Testing a trial state with one node for a Morse-like well

(a) A particle on the line has H = −d²/dx² + V with V = (1/4)e^(−3x) − (1/4)e^(−2x) − 4e^(−x) (ħ²/2m = 1). E₀ < E₁ < … are its levels. Put y = e^(−x) > 0, so that y′ = −y and V = y³/4 − y²/4 − 4y. The state ψ = (y − 3/2)φ with φ = y² e^(−y) has as many nodes as the eigenfunction of E₁, and mean energy C. Prove or refute the claim E₁ ≤ C.
(b) As in (a), with V = (1/2)e^(−3x) − (1/4)e^(−2x) − 4e^(−x) (which becomes y³/2 − y²/4 − 4y), ψ = (y − 1)φ and φ = y³ e^(−2y).

Bounds are rounded outwards (lower ones down, upper ones up). Gaps and percentages come from the rounded numbers as printed.

(a) The variational principle covers the trial state only if it is orthogonal to the exact lowest state. Here ψ′/φ = y² − 9y/2 + 3. Averaging over the normalized φ², ⟨yⁿ⁺¹⟩/⟨yⁿ⟩ = (n + 4)/2, so ⟨y⟩ = 2, ⟨y²⟩ = 5, ⟨y³⟩ = 15, ⟨y⁴⟩ = 105/2 and ⟨y⁵⟩ = 210. Then
  norm = ⟨y² − 3y + 9/4⟩ = 5 − 6 + 9/4 = 5/4
  kinetic = ⟨y⁴ − 9y³ + 105y²/4 − 27y + 9⟩ = 105/2 − 135 + 525/4 − 54 + 9 = 15/4
  potential = ⟨y⁵/4 − y⁴ − 43y³/16 + 183y²/16 − 9y⟩ = 105/2 − 105/2 − 645/16 + 915/16 − 18 = −9/8
so C = (15/4 − 9/8)/(5/4) = 21/10 = 2.1.

Let ξ = P exp(−∫W dx) have one node. States that vanish at ξ's node form a subspace of codimension one, on which Barta's argument works on each side, so E₁ ≥ inf U with U = Hξ/ξ = V + W′ − W² + (2WP′ − P″)/P. W is chosen to cancel the pole, and primes mean d/dx. Take P = y − 7/4 and W = 5/4 − y. Then
  2WP′ − P″ = 2y² − 7y/2 = 2y(y − 7/4)
  V + W′ − W² = y³/4 − 5y²/4 − y/2 − 25/16
  U = y³/4 − 5y²/4 + 3y/2 − 25/16
  U + 7/4 = y³/4 − 5y²/4 + 3y/2 + 3/16 = (y − 13/5)²(y/4 + 1/90) + (7/180)(y − 17/10)² ≥ 0
so E₁ ≥ −7/4 = −1.75.

A second Ritz value is always an upper bound. Take φ = y^(4/3) e^(−4y/3) and the orthogonal χ = (y − 1)φ. Matrix elements are taken as (g, Hh) = ∫(g′h′ + Vgh). Averaging over the normalized φ², ⟨yⁿ⁺¹⟩/⟨yⁿ⟩ = (3n + 8)/8, so ⟨y⟩ = 1, ⟨y²⟩ = 11/8, ⟨y³⟩ = 77/32, ⟨y⁴⟩ = 1309/256 and ⟨y⁵⟩ = 6545/512. Then
  (φ, Hφ) = ⟨y³/4 + 55y²/36 − 68y/9 + 16/9⟩ = 77/128 + 605/288 − 68/9 + 16/9 = −1181/384
  (φ, Hχ) = ⟨y⁴/4 + 23y³/18 − 125y²/12 + 32y/3 − 16/9⟩ = 1309/1024 + 1771/576 − 1375/96 + 32/3 − 16/9 = −1107/1024
  (χ, Hχ) = ⟨y⁵/4 + 37y⁴/36 − 469y³/36 + 99y²/4 − 124y/9 + 16/9⟩ = 6545/2048 + 48433/9216 − 36113/1152 + 1089/32 − 124/9 + 16/9 = −1773/2048
  ‖χ‖² = ⟨y² − 2y + 1⟩ = 11/8 − 2 + 1 = 3/8
The Ritz values solve (E + 1181/384)(E + 591/256) = 408483/131072, so E₀ ≤ −4135/1536 − √((589/1536)² + 408483/131072) < −4.49 and E₁ ≤ −4135/1536 + √((589/1536)² + 408483/131072) < −0.88. That is less than C, so the claim is true here.

So −1.75 ≤ E₁ ≤ −0.88, a gap of 24% of the spacing E₁ − E₀ (3.66). Numerically (uncertified) E₁ ≈ −0.950. On the same scale the lower bound misses it by 22%, and the upper by 1.9%.

(b) Here ψ′/φ = 2y² − 6y + 3. Averaging over the normalized φ², ⟨yⁿ⁺¹⟩/⟨yⁿ⟩ = (n + 6)/4, so ⟨y⟩ = 3/2, ⟨y²⟩ = 21/8, ⟨y³⟩ = 21/4, ⟨y⁴⟩ = 189/16 and ⟨y⁵⟩ = 945/32. Then
  norm = ⟨y² − 2y + 1⟩ = 21/8 − 3 + 1 = 5/8
  kinetic = ⟨4y⁴ − 24y³ + 48y² − 36y + 9⟩ = 189/4 − 126 + 126 − 54 + 9 = 9/4
  potential = ⟨y⁵/2 − 5y⁴/4 − 3y³ + 31y²/4 − 4y⟩ = 945/64 − 945/64 − 63/4 + 651/32 − 6 = −45/32
so C = (9/4 − 45/32)/(5/8) = 27/20 = 1.35.

Take P = y − 1 and W = 3/4 − 5y/4. Then
  2WP′ − P″ = 5y²/2 − 5y/2 = (5y/2)(y − 1)
  V + W′ − W² = y³/2 − 29y²/16 − 7y/8 − 9/16
  U = y³/2 − 29y²/16 + 13y/8 − 9/16
  U + 3/5 = y³/2 − 29y²/16 + 13y/8 + 3/80 = (1/2)y(y − 11/6)² + (1/48)(y − 4/3)² + 1/2160 ≥ 0
so E₁ ≥ −3/5 = −0.6.

Take φ = y^(2/3) e^(−4y/3) and the orthogonal χ = (y − 1/2)φ. Averaging over the normalized φ², ⟨yⁿ⁺¹⟩/⟨yⁿ⟩ = (3n + 4)/8, so ⟨y⟩ = 1/2, ⟨y²⟩ = 7/16, ⟨y³⟩ = 35/64, ⟨y⁴⟩ = 455/512 and ⟨y⁵⟩ = 455/256. Then
  (φ, Hφ) = ⟨y³/2 + 55y²/36 − 52y/9 + 4/9⟩ = 35/128 + 385/576 − 26/9 + 4/9 = −577/384
  (φ, Hχ) = ⟨y⁴/2 + 23y³/18 − 63y²/8 + 4y − 2/9⟩ = 455/1024 + 805/1152 − 441/128 + 2 − 2/9 = −537/1024
  (χ, Hχ) = ⟨y⁵/2 + 37y⁴/36 − 709y³/72 + 493y²/48 − 23y/9 + 1/9⟩ = 455/512 + 16835/18432 − 24815/4608 + 3451/768 − 23/18 + 1/9 = −525/2048
  ‖χ‖² = ⟨y² − y + 1/4⟩ = 7/16 − 1/2 + 1/4 = 3/16
The Ritz values solve (E + 577/384)(E + 175/128) = 96123/65536, so E₀ ≤ −551/384 − √((13/192)² + 96123/65536) < −2.64 and E₁ ≤ −551/384 + √((13/192)² + 96123/65536) < −0.22. That is less than C, so the claim is true here.

So −0.60 ≤ E₁ ≤ −0.22, a gap of 16% of the spacing E₁ − E₀ (2.43). Numerically (uncertified) E₁ ≈ −0.249. On the same scale the lower bound misses it by 14%, and the upper by 1.2%.